Is there a gap in a chain of 4 species with biased exchange?

Each site of an infinite chain has the states |0⟩, |1⟩, |2⟩, |3⟩, and H = Σhᵢ, where hᵢ acts on 2 consecutive sites as P₁ + P₂ + P₃ + P₄ + P₅ + P₆, with orthogonal projectors on
P₁: |01⟩ − 4|10⟩
P₂: |02⟩ − 2|20⟩
P₃: |03⟩ − 4|30⟩
P₄: |12⟩ − 2|21⟩
P₅: |13⟩ − 2|31⟩
P₆: 2|23⟩ − |32⟩
Bound Δ, the infimum of the positive spectrum over all finite defects and domain walls between zero-energy states.

All bounds are rounded outwards (lower ones down, upper ones up). The percentage after “at least” comes from the printed bounds, and is rounded down.

The moves conserve the counts N(1), N(2) and N(3). Up to period 3, the repeating patterns on which no term acts are 0, 1, 2 and 3.

Upper bounds. H maps a finite defect in such patterns only to other shapes and positions of it, and any positive level among these is at least Δ (z is the Bloch phase per step, tried at ±1). A search of hundreds of defects for low levels gave these examples:
- …000 1 000… only hops, in steps of 1. On it 17H = 17 − 4z − 4z⁻¹. At z = 1 this is 9/17.
- …000 2 000… only hops, in steps of 1. On it 5H = 5 − 2z − 2z⁻¹. At z = 1 this is 1/5.

On 3 sites, h₁+h₂ splits the strings on which it acts into connected classes:
001 010 100 (and 3 more with this spectrum): [[1,−4,0], [−4,17,−4], [0,−4,16]]/17, eigenvalues 0, 13/17, 21/17
002 020 200 (and 7 more with this spectrum): [[1,−2,0], [−2,5,−2], [0,−2,4]]/5, eigenvalues 0, 3/5, 7/5
012 021 102 120 201 210 (and 2 more with this spectrum): [[22,−34,−20,0,0,0], [−34,85,0,0,−34,0], [−20,0,97,−34,0,0], [0,0,−34,85,0,−34], [0,−34,0,0,73,−20], [0,0,0,−34,−20,148]]/85, eigenvalues 0, 3/5 (×2), 7/5 (×2), 2
013 031 103 130 301 310: [[22,−34,−20,0,0,0], [−34,73,0,0,−20,0], [−20,0,85,−20,0,0], [0,0,−20,97,0,−34], [0,−20,0,0,85,−20], [0,0,0,−34,−20,148]]/85, eigenvalues 0, 13/17 (×2), 21/17 (×2), 2

Lower bounds. Let εₘ be the least nonzero level of m consecutive terms with open ends. Terms more than 1 apart commute, so their products are ≥ 0, and ‖h‖ ≤ 1. Squaring the block and adding its translates, as Knabe did, then gives Δ ≥ (mεₘ − 1)/(m − 1). A semidefinite program also finds a γ for which H² − γH splits into positive m-term pieces and positive distant products, so Δ ≥ γ.
m | largest matrix | εₘ ≥ | in the class of | Knabe | unknowns in the program | γ | seconds
2 | 6 | 3/5 | 002 | 1/5 | 6 | 0.200000 | 0.07
3 | 24 | 0.4343 | 0002 | 0.151 | – | not run | 0.02
4 | 60 | 0.3527 | 00002 | 0.136 | – | not run | 0.07
5 | 180 | 0.3071 | 000002 | 0.133 | – | not run | 0.3

A short certificate, checked exactly, is M = {h₁,h₂} + ΣᵢΣ_P aᵢ(P) Pᵢ ≥ 0, where h = ΣP:
projector | a₁, a₂ | 1 − Σa
P₁, P₃ | 1/2, 3/10 | 1/5
P₂, P₄, P₅, P₆ | 2/5, 2/5 | 1/5
The anticommutators have total weight 1 at distance 1, as in H², and farther terms commute and have products ≥ 0. So the translates of M add up to at most H² − (1/5)H, and Δ ≥ 1/5. On each class of connected states on which a term acts, M is
001 010 100 (and 3 more with this spectrum): [[51,−244,160], [−244,1221,−980], [160,−980,1360]]/2890, eigenvalues 0, 0.112, 0.799
002 020 200 (and 7 more with this spectrum): [[2,−6,4], [−6,18,−12], [4,−12,8]]/25, eigenvalues 0 (×2), 28/25
012 021 102 120 201 210 (and 1 more with this spectrum): [[113,−224,−180,80,136,0], [−224,612,80,0,−428,80], [−180,80,788,−524,0,136], [80,0,−524,612,80,−728], [136,−428,0,80,367,−380], [0,80,136,−728,−380,1792]]/850, characteristic polynomial x²(25x − 28)(100x³ − 392x² + 327x − 6), eigenvalues 0 (×2), 0.0188, 28/25, 1.17, 2.73
013 031 103 130 301 310: eigenvalues 0, 0.112, 0.159, 0.799, 0.845, …
123 132 213 231 312 321: [[18,−8,−14,4,4,0], [−8,6,4,0,−8,4], [−14,4,18,−20,0,4], [4,0,−20,48,4,−20], [4,−8,0,4,18,−14], [0,4,4,−20,−14,18]]/25, eigenvalues 0 (×3), 28/25 (×2), 14/5

The certificate meets the last defect's level, so Δ = 1/5 exactly. The level ε₅ exceeds Δ by at least 53%.